A ladder of bounds on the lowest ¹Σ⁺, ³Σ⁺ and ³Π levels of CHeH⁷⁺ (line with spacings R and 2R, R = 0.8 bohr)

Two electrons move in the continuum around fixed nuclei: C, H and He lie on a line in that order, with spacings R and 2R, where R = 0.8. In atomic units Ĥ = h₁ + h₂ + 1/r₁₂, with h = −∇²/2 − 6/r_C − 1/r_H − 2/r_He. Energies omit the nuclear repulsion, 6/0.8 + 2/1.6 + 12/2.4 = 13.75. The point group is C∞v, of whose rotations about the z axis only multiples of 45° are used to sort the states. In each of the sectors ¹Σ⁺ (totally symmetric), ³Σ⁺ and ³Π (transforming like x), the levels are E₀ ≤ E₁ ≤ …, with each multiplet counted once. Enclose E₀.

Bounds are rounded outwards (lower ones and ρ down, upper ones up). Percentage gaps come from the printed numbers.

The simplest bound unites the centres. With the hydrogen-like g_A = −∇²/2 − 9/r_A, h = (2/3)g_C + (1/9)g_H + (2/9)g_He, so dropping the repulsion and filling each g's shells gives at least −81 for singlets (1s²) and −50.625 for triplets (1s 2s). The states of h below −2.5 are counted by the eigenvalues above 1 of its Birman–Schwinger kernel. Expanding that in 1518 Sturmians, with a bound on the rest, shows that eigenvalue number 19 is at most 0.966, so there are only 18: 8×σ + 4×π + δ. Gaussian orbitals |i⟩ approximate those, and 7×σ + 3×π + δ more allow for correlation. Bounds on their residuals prove h ≥ Σ eᵢ|i⟩⟨i| − 2.5(1 − P), where P projects on all 33. These are the main ones used below, with their radius about the centre of charge, their mean inverse distance from each kind of centre (which shows where they sit) and their e:

orbital | √⟨r²⟩ | ⟨1/r_C⟩ | ⟨1/r_H⟩ | ⟨1/r_He⟩ | e
1σ | 0.680 | 6.00 | 1.26 | 0.42 | −20.093
2σ | 0.716 | 1.54 | 2.07 | 0.57 | −7.421
1π | 1.01 | 1.56 | 1.06 | 0.42 | −6.343
3σ | 1.35 | 1.56 | 0.77 | 0.36 | −5.946
4σ | 1.7 | 0.57 | 0.76 | 1.88 | −5.208
2π | 1.5 | 0.75 | 0.83 | 0.59 | −3.810
5σ | 1.6 | 0.85 | 1.03 | 0.68 | −3.670
3π | 2.1 | 0.74 | 0.61 | 0.33 | −3.190
4π | 2.2 | 0.54 | 0.56 | 0.67 | −2.688

¹Σ⁺ has 15·16/2 (σ⊗σ) + 7·8/2 (π⊗π) + 2·3/2 (δ⊗δ) = 151 configurations. ³Σ⁺ has 15·14/2 (σ⊗σ) + 7·6/2 (π⊗π) + 2·1/2 (δ⊗δ) = 127 configurations. ³Π has 15·7 (σ⊗π) + 7·2 (π⊗δ) = 119 configurations. Without repulsion a configuration has its bare energy, the sum of its e. A state with an electron outside P is only known to lie above −20.093 − 2.5 = −22.593, a ceiling on every bound from these orbitals. Bazley's projection restores part of the repulsion: by Cauchy–Schwarz, 1/r₁₂ is at least the operator that is (Q r₁₂ Q)⁻¹ on a set Q of configurations and 0 elsewhere, so that replacement lowers every level.

Alone in Q, a configuration is lifted by 1/⟨r₁₂⟩, which is less than its true ⟨1/r₁₂⟩, while the others stay at their bare energies. The lowest few are:

sector | configuration | bare | ⟨r₁₂⟩ | bare + 1/⟨r₁₂⟩ | ⟨1/r₁₂⟩
¹Σ⁺ | (1σ)² | −20.093 − 20.093 = −40.186 | 0.3649 | −37.45 | 3.75
¹Σ⁺ | 1σ 2σ | −20.093 − 7.421 = −27.514 | 0.8818 | −26.38 | 1.54
¹Σ⁺ | 1σ 3σ | −20.093 − 5.946 = −26.039 | 0.9323 | −24.97 | 1.50
¹Σ⁺ | 1σ 4σ | −20.093 − 5.208 = −25.301 | 2.181 | −24.84 | 0.564
³Σ⁺ | 1σ 2σ | −20.093 − 7.421 = −27.514 | 0.9195 | −26.43 | 1.30
³Σ⁺ | 1σ 3σ | −20.093 − 5.946 = −26.039 | 0.9590 | −25.00 | 1.25
³Σ⁺ | 1σ 4σ | −20.093 − 5.208 = −25.301 | 2.184 | −24.84 | 0.533
³Σ⁺ | 1σ 5σ | −20.093 − 3.670 = −23.763 | 1.532 | −23.11 | 0.827
³Π | 1σ 1π | −20.093 − 6.343 = −26.436 | 0.8634 | −25.28 | 1.40
³Π | 1σ 2π | −20.093 − 3.810 = −23.903 | 1.668 | −23.30 | 0.733
³Π | 1σ 3π | −20.093 − 3.190 = −23.283 | 1.789 | −22.72 | 0.706
³Π | 1σ 4π | −20.093 − 2.688 = −22.781 | 2.389 | −22.36 | 0.528

With Q made of all configurations of the lowest orbitals (31 s in all), each sector's first two levels are bounded as follows:

orbitals | size of Q in ¹Σ⁺ | E₀ ≥ | E₁ ≥ | size of Q in ³Σ⁺ | E₀ ≥ | E₁ ≥ | size of Q in ³Π | E₀ ≥ | E₁ ≥
1 | 1 | −37.446 | −27.514 | 0 | −27.514 | −26.039 | 0 | −26.436 | −23.903
2 | 3 | −37.409 | −26.357 | 1 | −26.427 | −26.039 | 0 | −26.436 | −23.903
4 | 4 | −37.402 | −26.353 | 1 | −26.427 | −26.039 | 2 | −25.276 | −23.903
5 | 7 | −37.353 | −26.350 | 3 | −26.420 | −25.301 | 3 | −25.270 | −23.903
8 | 13 | −37.346 | −26.327 | 7 | −26.401 | −24.983 | 8 | −25.254 | −23.286
12 | 25 | −37.331 | −26.286 | 16 | −26.372 | −24.977 | 14 | −25.252 | −23.285
18 | 47 | −37.315 | −26.281 | 34 | −26.367 | −24.942 | 36 | −25.221 | −23.267
25 | 84 | −37.231 | −26.233 | 66 | −26.334 | −24.889 | 65 | −25.166 | −23.250
33 | 151 | −36.840 | −26.140 | 127 | −26.289 | −24.847 | 119 | −25.119 | −23.226

For a normalized ψ of K symmetrized correlated Gaussians, λ = ⟨Ĥ⟩ is an upper bound and r = (Ĥ − λ)ψ is the residual. If λ < ρ ≤ E₁, then (Ĥ − E₀)(Ĥ − ρ) ≥ 0, which gives Temple's E₀ ≥ λ − ‖r‖²/(ρ − λ). Even with half its kinetic energy, h is certified to stay above −42. So with T the electrons' kinetic energy and any s > 0, Ĥ + c ≥ (T + s)/2 for c = 84 + s/2. Dividing the product by Ĥ + c discounts the residual's short wavelengths, and gives the weighted bound E₀ ≥ λ − μ(ρ + c)/(ρ − λ) for a certified μ ≥ 2⟨r|(T + s)⁻¹|r⟩. Both norms are rounded up far enough to cover the rounding of λ.

¹Σ⁺ has ρ = −26.14, s = 20 and c = 94:

K | λ | ‖r‖² | μ | Temple's bound | weighted bound | seconds
2 | −35.828 | 631 | 1.63 | −101.0 | −47.246 | 0.1
4 | −36.401 | 433 | 0.434 | −78.6 | −39.272 | 0.2
8 | −36.570 | 146 | 0.0462 | −50.6 | −36.871 | 0.5
16 | −36.5877 | 89.6 | 0.00586 | −45.17 | −36.6258 | 1
32 | −36.59000 | 30.6 | 0.000467 | −39.52 | −36.59304 | 2.1
64 | −36.590176 | 10.5 | 2.72×10⁻⁵ | −37.60 | −36.590353 | 5.4
128 | −36.5901856 | 6.34 | 2.30×10⁻⁶ | −37.197 | −36.5902006 | 15

In the last row ρ − λ = 10.4501856, so the weighted bound subtracts 2.30×10⁻⁶·67.86/10.4501856 ≤ 0.0000150.

³Σ⁺ has ρ = −24.847, s = 20 and c = 94:

K | λ | ‖r‖² | μ | Temple's bound | weighted bound | seconds
4 | −25.939 | 274 | 0.380 | −276.9 | −50.004 | 0.2
8 | −26.162 | 180 | 0.168 | −163.1 | −34.997 | 0.4
16 | −26.247 | 105 | 0.0437 | −101.3 | −28.406 | 0.9
32 | −26.270 | 52.7 | 0.00984 | −63.4 | −26.749 | 1.8
64 | −26.2750 | 21.1 | 0.000930 | −41.1 | −26.3201 | 4.4
128 | −26.27540 | 9.58 | 8.46×10⁻⁵ | −32.99 | −26.27950 | 13
256 | −26.275435 | 5.59 | 1.45×10⁻⁵ | −30.19 | −26.276137 | 44

In the last row ρ − λ = 1.428435, so the weighted bound subtracts 1.45×10⁻⁵·69.153/1.428435 ≤ 0.000702.

³Π has ρ = −23.226, s = 20 and c = 94 (its Gaussians also reach ³Φ, which Bazley's bound puts above −22.593):

K | λ | ‖r‖² | μ | Temple's bound | weighted bound | seconds
4 | −24.906 | 264 | 0.351 | −182.1 | −39.693 | 0.3
8 | −25.070 | 145 | 0.0591 | −103.8 | −27.339 | 0.6
16 | −25.097 | 63.1 | 0.0105 | −58.9 | −25.495 | 1.4
32 | −25.1024 | 28.6 | 0.00160 | −40.4 | −25.1628 | 3.2
64 | −25.10306 | 12.7 | 0.000239 | −31.87 | −25.11208 | 7.8
128 | −25.10313 | 9.54 | 6.72×10⁻⁵ | −30.19 | −25.10567 | 21
256 | −25.103158 | 6.77 | 1.59×10⁻⁵ | −28.71 | −25.103758 | 73

In the last row ρ − λ = 1.877158, so the weighted bound subtracts 1.59×10⁻⁵·70.774/1.877158 ≤ 0.000600.

Here are the lower bounds together. In brackets is each one's gap to the best upper bound, relative to the ionization energy (the ion's ground energy, from a separate trial function, less this level's upper bound: −20.090 + 36.590 = 16.500 for ¹Σ⁺, −20.090 + 26.275 = 6.185 for ³Σ⁺, −20.090 + 25.103 = 5.013 for ³Π).

method | ¹Σ⁺ | ³Σ⁺ | ³Π
united centres | −81 (269%) | −50.625 (394%) | −50.625 (509%)
bare | −40.186 (22%) | −27.514 (20%) | −26.436 (27%)
Bazley, one configuration | −37.446 (5.2%) | −26.427 (2.5%) | −25.278 (3.5%)
Bazley, 33 orbitals | −36.840 (1.5%) | −26.289 (0.22%) | −25.119 (0.32%)
Temple | −37.197 (3.7%) | −30.19 (63%) | −28.71 (72%)
weighted | −36.5902006 (0.000091%) | −26.276137 (0.011%) | −25.103758 (0.012%)
E₀ ∈ | [−36.5902006, −36.5901856] | [−26.276137, −26.275435] | [−25.103758, −25.103158]

³Σ⁺ − ¹Σ⁺ is in [10.3140486, 10.3147656], and the first row whose bound on ³Σ⁺ proves that order is "bare". ³Π − ¹Σ⁺ is in [11.4864276, 11.4870426], and the first row whose bound on ³Π proves that order is "bare". Adding 13.75 for the centres puts ¹Σ⁺ above −22.841, at least 9.506 above separated ground-state C⁴⁺ + He²⁺ + H⁺ (at most −(6 − 5/16)² ≤ −32.347, by a screened 1s² trial function). Adding 13.75 for the centres puts ³Σ⁺ above −12.527, at least 7.473 above separated ground-state C⁵⁺ + He⁺ + H⁺ (−18 − 2 = −20). The lowest triplet is ³Σ⁺, as the same methods give ³Π ≥ −25.103758, ³Δ ≥ −22.811 and at least −22.593 in every other sector. The last trial functions have these means, which are not bounds (Σ runs over the electrons, and equivalent centres are averaged):

state | kinetic energy | r₁₂ | 1/r₁₂ | Σ1/r_C | Σ1/r_H | Σ1/r_He
¹Σ⁺ | 32.364 | 0.396 | 3.435 | 11.364 | 2.532 | 0.837
³Σ⁺ | 21.935 | 1.03 | 1.167 | 7.344 | 3.240 | 1.035
³Π | 21.645 | 0.963 | 1.258 | 7.339 | 2.281 | 0.845